Two-sided bounds on the two lowest ¹F° levels of the two-electron ion with Z = 1.5

Two electrons move in continuous space around a fixed nucleus of charge 1.5. In atomic units,
H = p₁²/2 + p₂²/2 − 1.5/r₁ − 1.5/r₂ + 1/r₁₂.
The ¹F° sector has L = 3, odd parity and symmetry in the positions of 1 and 2. Its continuum starts at E∞ = −1.125, the 1s energy of the one-electron ion. Enclose its lowest levels E₁ ≤ E₂, relative to the binding energies Bₖ = E∞ − Eₖ.

Bounds and the final ranges are rounded outwards (lower ends down, upper ends up). Gaps, shortfalls and percentages come from the printed numbers, unless stated otherwise.

Dropping the repulsion. Removing the positive term 1/r₁₂ lowers every level and leaves the hydrogenic energies −1.125/n₁² − 1.125/n₂², of which those with both particles above 1s lie in the continuum. So E₁ ≥ −1.195313 (1s4f), E₂ ≥ −1.170000 (1s5f), E₃ ≥ −1.156250 (1s6f) and E₄ ≥ −1.147960 (1s7f). These products are symmetrized. The radial functions begin 1s ∝ exp(−1.5r), 4f ∝ r³ exp(−0.375r), 5f ∝ r³(1 − 0.075r) exp(−0.3r), 6f ∝ r³(1 − 0.125r + 0.00347r²) exp(−0.25r) and 7f ∝ r³(1 − (9/56)r + 0.00765r² − 1.09e-4r³) exp(−(3/14)r).

Bazley's projection. Part of the repulsion can be put back: summed over the lowest j of these states, Cauchy–Schwarz gives 1/r₁₂ ≥ Σ |m⟩(D⁻¹)ₘₙ⟨n| with Dₘₙ = ⟨m|r₁₂|n⟩. For 1s4f, 1s5f, 1s6f and 1s7f,
D ≈ [12.0, −3.53, −1.30, −0.734; −3.53, 21.0, −6.00, −2.26; −1.30, −6.00, 32.0, −8.74; −0.734, −2.26, −8.74, 45.0],
D⁻¹ ≈ [0.0897, 0.0178, 0.00805, 0.00392; 0.0178, 0.0548, 0.0125, 0.00547; 0.00805, 0.0125, 0.0360, 0.00776; 0.00392, 0.00547, 0.00776, 0.0241],
whose diagonal keeps 96%, 91%, 86% and 79% of their mean repulsions 0.0938, 0.0600, 0.0417 and 0.0306. Adding such a matrix, unrounded, to the j energies and diagonalizing gives the bounds below, for some of the j tried. States left out keep their energies, and are named in brackets where they set a bound.
j | up to | E₁ ≥ | E₂ ≥ | E₃ ≥
1 | 1s4f | −1.170000 (1s5f) | −1.156250 (1s6f) | −1.147960 (1s7f)
2 | 1s5f | −1.156250 (1s6f) | −1.147960 (1s7f) | −1.142579 (1s8f)
3 | 1s6f | −1.147960 (1s7f) | −1.142579 (1s8f) | −1.138889 (1s9f)
4 | 1s7f | −1.142579 (1s8f) | −1.138889 (1s9f) | −1.136250 (1s10f)
10 | 1s13f | −1.132834 | −1.130740 (1s14f) | −1.130011
11 | 1s14f | −1.132834 | −1.130011 | −1.130000 (1s15f)
12 | 1s15f | −1.132834 | −1.130011 | −1.129395 (1s16f)
13 | 1s16f | −1.132834 | −1.130011 | −1.128893 (1s17f)
14 | 1s17f | −1.132834 | −1.130011 | −1.128479
19 | 1s22f | −1.132834 | −1.130011 | −1.128479

Temple and Lehmann. Take the bound on E₃, rounded down, as ρ = −1.12848. No level lies between E₂ and ρ, so (H − E₂)(H + 1.12848) ≥ 0. Any ψ with ⟨H⟩ < −1.12848 and variance σ² then gives E₂ ≥ ⟨H⟩ − σ²/(−1.12848 − ⟨H⟩). Temple's bound uses the second Rayleigh–Ritz function, and Lehmann's the function that maximizes the right-hand side, among
ψ = [w₂³P(Ω) + w₁w₂²P(Ω − 2) + w₁²w₂P(Ω − 4) + w₁³P(Ω − 6)] exp(−1.5r₁ − 0.077r₂) + [w₂³P(Ω − 2) + w₁w₂²P(Ω − 3)] exp(−1.2r₁ − 1.2r₂) + (1 ↔ 2),
where wⱼ = xⱼ + iyⱼ, and each P(n) is any polynomial of degree n in r₁, r₂, r₁₂ (absent for n < 0). For φ = w₂³ exp(−1.5r₁ − 0.077r₂), with θᵢ the angle at particle i,
Hφ/φ ≈ −1.1280 − 1.192/r₂ + 1/r₁₂,
[H, r₁₂]φ/φ ≈ −5/r₁₂ + 1.5 cos θ₁ + 0.077 cos θ₂ + 3w₁/(w₂r₁₂),
so a factor 1 + 0.5r₁₂ cancels φ's pole at r₁₂ = 0. The table gives the Ritz upper bound, that function's variance, the two lower bounds, and the gap from Lehmann to Ritz.
Ω | terms | Ritz | σ² | Temple | Lehmann | gap/B₂ | seconds
1 | 4 | −1.12960 | 6.86e-7 | −1.13022 | −1.13012 | 0.10 | 0.02
2 | 12 | −1.12990 | 5.72e-7 | −1.13031 | −1.13003 | 0.026 | 0.04
3 | 29 | −1.129987 | 4.19e-7 | −1.13027 | −1.130022 | 0.0070 | 0.09
4 | 60 | −1.129999 | 2.86e-7 | −1.13019 | −1.130013 | 0.0028 | 0.3
5 | 110 | −1.1300003 | 1.68e-7 | −1.13012 | −1.1300101 | 0.0020 | 0.7
6 | 185 | −1.1300005 | 8.43e-8 | −1.130056 | −1.1300090 | 0.0017 | 2
7 | 291 | −1.1300005 | 3.59e-8 | −1.130025 | −1.1300072 | 0.0013 | 5
Interval arithmetic certifies −1.1300072 ≤ E₂ ≤ −1.1300005, and the upper bound gives the scale B₂ ≈ 0.005001.

A certificate of 9 terms:
ψ = (1 − 0.18r₂ − 0.0011r₁₂ + 0.0032r₂² + 0.00084r₁r₂ + 0.00002r₂r₁₂ − 0.00084r₁r₁₂ − 0.000015r₁r₂² + 0.000015r₁r₂r₁₂) w₂³ exp(−1.5r₁ − 0.077r₂) + (1 ↔ 2)
has ⟨H⟩ ≈ −1.1291460 and σ² ≈ 5.85e-7. Subtracting 5.85e-7/0.000666 gives E₂ ≥ −1.130025, which is 0.0049 B₂ short of the upper bound. Refitting without each term in turn, with unrounded coefficients, multiplies the shortfall by 1.0, 1.7, 1.1, 3.7, 1.1, 1.2, 1.1, 1.2, 1.2. With so few terms the bound is still weaker than Bazley's −1.130011.

Lehmann's bound on E₂ at Ω = 5, with other proved values of ρ, each rounded down, and its shortfall from the upper bound −1.1300005:
level that ρ bounds, and how | ρ | E₂ ≥ | shortfall/B₂
E₃, Bazley, j = 11 | −1.13 | −1.1329 | 0.58
E₃, as above | −1.12848 | −1.1300101 | 0.0019

Level 1. The lower bound on E₂, rounded down, now serves as ρ = −1.13001, with
ψ = [w₂³P(Ω) + w₁w₂²P(Ω − 2) + w₁²w₂P(Ω − 4) + w₁³P(Ω − 6)] exp(−1.5r₁ − 0.21r₂) + [w₂³P(Ω − 2) + w₁w₂²P(Ω − 3)] exp(−1.2r₁ − 1.2r₂) + (1 ↔ 2). Its first term has Hφ/φ ≈ −1.14705 − 0.66/r₂ + 1/r₁₂.
Ω | terms | Ritz | σ² | Temple | Lehmann | gap/B₁ | seconds
0 | 1 | −1.1291 | 5.41e-5 | – | – | – | 0.01
1 | 4 | −1.1320 | 1.24e-5 | −1.1383 | −1.1357 | 0.47 | 0.01
2 | 12 | −1.13261 | 5.16e-6 | −1.1346 | −1.13307 | 0.059 | 0.04
3 | 29 | −1.132772 | 2.49e-6 | −1.13368 | −1.132848 | 0.0097 | 0.1
4 | 60 | −1.132806 | 8.13e-7 | −1.13310 | −1.132819 | 0.0017 | 0.2
5 | 110 | −1.1328124 | 1.76e-7 | −1.132876 | −1.1328141 | 2.2e-4 | 0.6
6 | 185 | −1.13281339 | 2.93e-8 | −1.132824 | −1.13281360 | 2.7e-5 | 2
7 | 291 | −1.132813511 | 3.94e-9 | −1.1328150 | −1.132813535 | 3.1e-6 | 5
Up to Ω = 0 the Ritz value exceeds −1.13001, so no lower bound is given. At Ω = 2, by the unrounded values, Lehmann gives up about 1.2e-4 in ⟨H⟩ to cut σ² from 5.16e-6 to 1.40e-6. So −1.132813535 ≤ E₁ ≤ −1.132813511, and the upper bound gives the scale B₁ ≈ 0.007814.

A certificate of 8 terms:
ψ = (1 + 0.33r₂ + 0.018r₁₂ − 0.01r₂² − 0.0087r₁r₂ + 0.0087r₁r₁₂ − 0.00015r₁₂² + 0.0007r₂³) w₂³ exp(−1.5r₁ − 0.21r₂) + (1 ↔ 2)
has ⟨H⟩ ≈ −1.1327117 and σ² ≈ 4.16e-7. Subtracting 4.16e-7/0.0027017 gives E₁ ≥ −1.132866, which is 0.0067 B₁ short of the upper bound. Refitted without each term in turn, the shortfall grows by factors of 1.4, 2.3, 1.7, 1.3, 3.2, 3.2, 1.1, 4.9. With so few terms the bound is still weaker than Bazley's −1.132834.

Uncertified moments of three trial functions for E₁, where a cusp is the mean logarithmic slope of ψ at contact:
function | Ritz, Ω = 2 | Lehmann, Ω = 2 | Ritz, Ω = 7
⟨r₁⟩ = ⟨r₂⟩ | 16.56 | 15.46 | 18.50
⟨r₁₂⟩ | 32.14 | 29.93 | 36.01
⟨1/r₁₂⟩ | 0.03408 | 0.03672 | 0.03126
cusp in r₁ (Kato's value: −1.5) | −1.500 | −1.500 | −1.500

What mattered for E₁. With the space at Ω = 5 restricted in one way at a time, the unrounded bounds lie this far from the unrounded Ritz value at Ω = 7, in units of B₁:
restriction | terms | Ritz above | Lehmann below
full space | 110 | 1.3e-4 | 7.4e-5
without exp(−1.2r₁ − 1.2r₂) | 80 | 1.9e-4 | 3.0e-4
no r₁₂ in P | 50 | 2.1e-4 | 0.024
even powers of r₁₂ in P | 70 | 1.3e-4 | 7.6e-4
P linear in r₁₂ | 81 | 1.3e-4 | 1.1e-4
P quadratic in r₁₂ | 98 | 1.3e-4 | 7.4e-5
only the factor w₂³ | 76 | 1.3e-4 | 1.2e-4
exact cusps for each factor and exponential | 82 | 1.9e-4 | 0.0044

Bazley's slack. At j = 19, with an eigenvector of about 0.647 1s5f − 0.639 1s6f + 0.303 1s7f − 0.28 1s4f + …, the bound E₁ ≥ −1.132834 falls short of the best upper bound by 0.0026 B₁. By the unrounded bounds, adding the single state 2p3d recovers 3.1% of the shortfall, 2s4f 0.11%, 2p4d 13%, 3p3d 0.37%, 3s4f 0.013% and 3p4d 2.0%. These gains needn't add, and these states together recover 17%.

What follows. Far out, the outer electron feels −0.5/r, so B = 0.125/ν² defines an effective quantum number ν. One unit of energy is about 27.211 eV, and the approximate values come from the lower ends. The last 3 columns show how far each lower bound falls short of the best upper one, divided by that level's scale.
k | Bₖ | ≈ Bₖ in eV | ν | no repulsion | Bazley | Lehmann
1 | 0.007813511 to 0.007813535 | 0.213 | 3.99973 to 3.99975 | 8.0 | 0.0026 | 3.1e-6
2 | 0.0050005 to 0.0050072 | 0.136 | 4.996 to 5.000 | 8.0 | 0.0021 | 0.0013